Exact dimer ground states of a spin-(1, 1, ½, ½) chain with two dimers per cell

Each cell n ∈ ℤ has spins aₙ, bₙ, cₙ and dₙ of lengths 1, 1, ½ and ½ (ħ = 1), in that order. With Tₙ = aₙ + bₙ and Uₙ = cₙ + dₙ,

H = D + λV, D = Σₙ [0.5 Tₙ² + 0.5 Uₙ²], V = Σₙ [cₙ·Tₙ₊₁ + 2 aₙ·Uₙ + 2 aₙ₊₁·Uₙ].

Singlets on these dimers have energy 0. Bracket the range −λ₋ ≤ λ ≤ λ₊ in which no state is lower.

Bounds are rounded outwards (lower ones down, upper ones up), but values after ≈ are rounded to the nearest. Percentages come from the printed bounds.

If C is a spin, or a sum of spins, outside a dimer of total spin T, and has length at most ℓ, then −r T²/2 ≤ C·T ≤ ℓ T²/2, with r = 1 for ℓ = ½ and ℓ + 1 otherwise, the triplet being the worst case. H ≥ 0 as long as each dimer's term in D pays for its terms in λV.

For λ > 0, the terms of V, grouped by dimer, obey cₙ₋₁·Tₙ ≥ −Tₙ²/2 and 2 (aₙ + aₙ₊₁)·Uₙ ≥ −6 Uₙ²/2, so λ₊ ≥ 1/6. H is also the sum of the translates of

0.5 T₂² + 0.25 U₁² + 0.25 U₂² + λ[c₁·T₂ + 2 a₂·U₂ + 2 a₂·U₁],

which on c₁…d₂ first turns negative at |λ| = 0.5000 for total spin 0, 0.2972 for 1, 0.2946 for 2 and 1.5865 for 3 (and no sooner for any other), so λ₊ ≥ 0.294.

Any state with ⟨λV⟩ < 0 wins once |λ| > ⟨D⟩/|⟨V⟩|. Trial states that gained little or nothing are left out. As a product state that repeats every two cells, couple b₁ + d₁ (spin 3/2) with a₁ to total spin ½, pointing up, so that ⟨a₁·b₁⟩ = −5/3, ⟨a₁·d₁⟩ = −5/6, ⟨bᶻ₁⟩ = 5/9, ⟨dᶻ₁⟩ = 5/18 and ⟨aᶻ₁⟩ = −1/3; couple c₁ + b₂ (spin 3/2) with a₂ to total spin ½, pointing up, so that ⟨c₁·a₂⟩ = −5/6, ⟨a₂·b₂⟩ = −5/3, ⟨cᶻ₁⟩ = 5/18, ⟨bᶻ₂⟩ = 5/9 and ⟨aᶻ₂⟩ = −1/3; couple c₂ with d₂ to a singlet, so that ⟨c₂·d₂⟩ = −3/4. Per cell this has ⟨D⟩ = 121/162 and ⟨V⟩ = −109/54, so λ₊ ≤ 121/327 ≈ 0.3700. The best state of a finite run, with singlets elsewhere, gives λ₊ ≤ 0.3219 on a₁…b₂ (total spin 1) and 0.3201 on c₁…b₃ (1). Matrix-product states of bond dimension χ give λ₊ ≤ 1.5416/5.0076 ≤ 0.3079 (χ = 4) and 1.4674/4.8090 ≤ 0.3052 (χ = 8). Sharing each term among its copies in a cluster, equally or optimally, gives these lower bounds on λ₊:

best cluster tried of each length | equal shares | optimized | short of 0.3052 by | time
c₁…d₂ | 0.294 | 0.294 | 3.7% | 0.04 s
b₁…d₂ | 0.294 | 0.294 | 3.7% | 0.05 s
c₁…b₃ | 0.212 | 0.2956 | 3.1% | 0.2 s
c₁…c₃ | 0.212 | 0.2956 | 3.1% | 0.6 s
c₁…d₃ | 0.252 | 0.3004 | 1.6% | 3 s

So 0.3004 ≤ λ₊ ≤ 0.3052. The lower bound comes from the row c₁…d₃, and the upper from the state with χ = 8, by separate certificates that are not printed.

For λ < 0, the terms of −V, grouped by dimer, obey −cₙ₋₁·Tₙ ≥ −(1/2) Tₙ²/2 and −2 (aₙ + aₙ₊₁)·Uₙ ≥ −4 Uₙ²/2, so λ₋ ≥ 1/4. H is also the sum of the translates of

0.5 T₂² + 0.25 U₁² + 0.25 U₂² + λ[c₁·T₂ + 2 a₂·U₂ + 2 a₂·U₁],

which on c₁…d₂ first turns negative at |λ| = 0.4125 for total spin 1, 0.3720 for 2, 0.5489 for 3 and 0.8000 for 4 (and no sooner for any other), so λ₋ ≥ 0.372.

As a product state that repeats every cell, couple d₁ + a₂ (spin 3/2) with b₂ to total spin ½, pointing up, so that ⟨d₁·b₂⟩ = −5/6, ⟨a₂·b₂⟩ = −5/3, ⟨dᶻ₁⟩ = 5/18, ⟨aᶻ₂⟩ = 5/9 and ⟨bᶻ₂⟩ = −1/3; point c₁ up. Per cell this has ⟨D⟩ = 11/9 and ⟨V⟩ = 205/81, so λ₋ ≤ 99/205 ≈ 0.4829. Finite runs give λ₋ ≤ 0.4340 on a₁…b₂ (total spin 1) and 0.4319 on c₁…b₃ (1). Matrix-product states give λ₋ ≤ 1.3998/3.6464 ≤ 0.3839 (χ = 4) and 1.3372/3.5151 ≤ 0.3805 (χ = 8). The shares printed above for c₁…d₂ are rounded, so its optimized bound below is higher. Clusters give these lower bounds on λ₋:

best cluster tried of each length | equal shares | optimized | short of 0.3805 by | time
c₁…d₂ | 0.3720 | 0.3724 | 2.1% | 0.03 s
b₁…d₂ | 0.3720 | 0.3724 | 2.1% | 0.05 s
c₁…b₃ | 0.281 | 0.3738 | 1.8% | 0.2 s
c₁…c₃ | 0.281 | 0.3738 | 1.8% | 0.5 s
c₁…d₃ | 0.327 | 0.3769 | 0.95% | 3 s

So 0.3769 ≤ λ₋ ≤ 0.3805. The lower bound comes from the row c₁…d₃, and the upper from the state with χ = 8, by separate certificates that are not printed.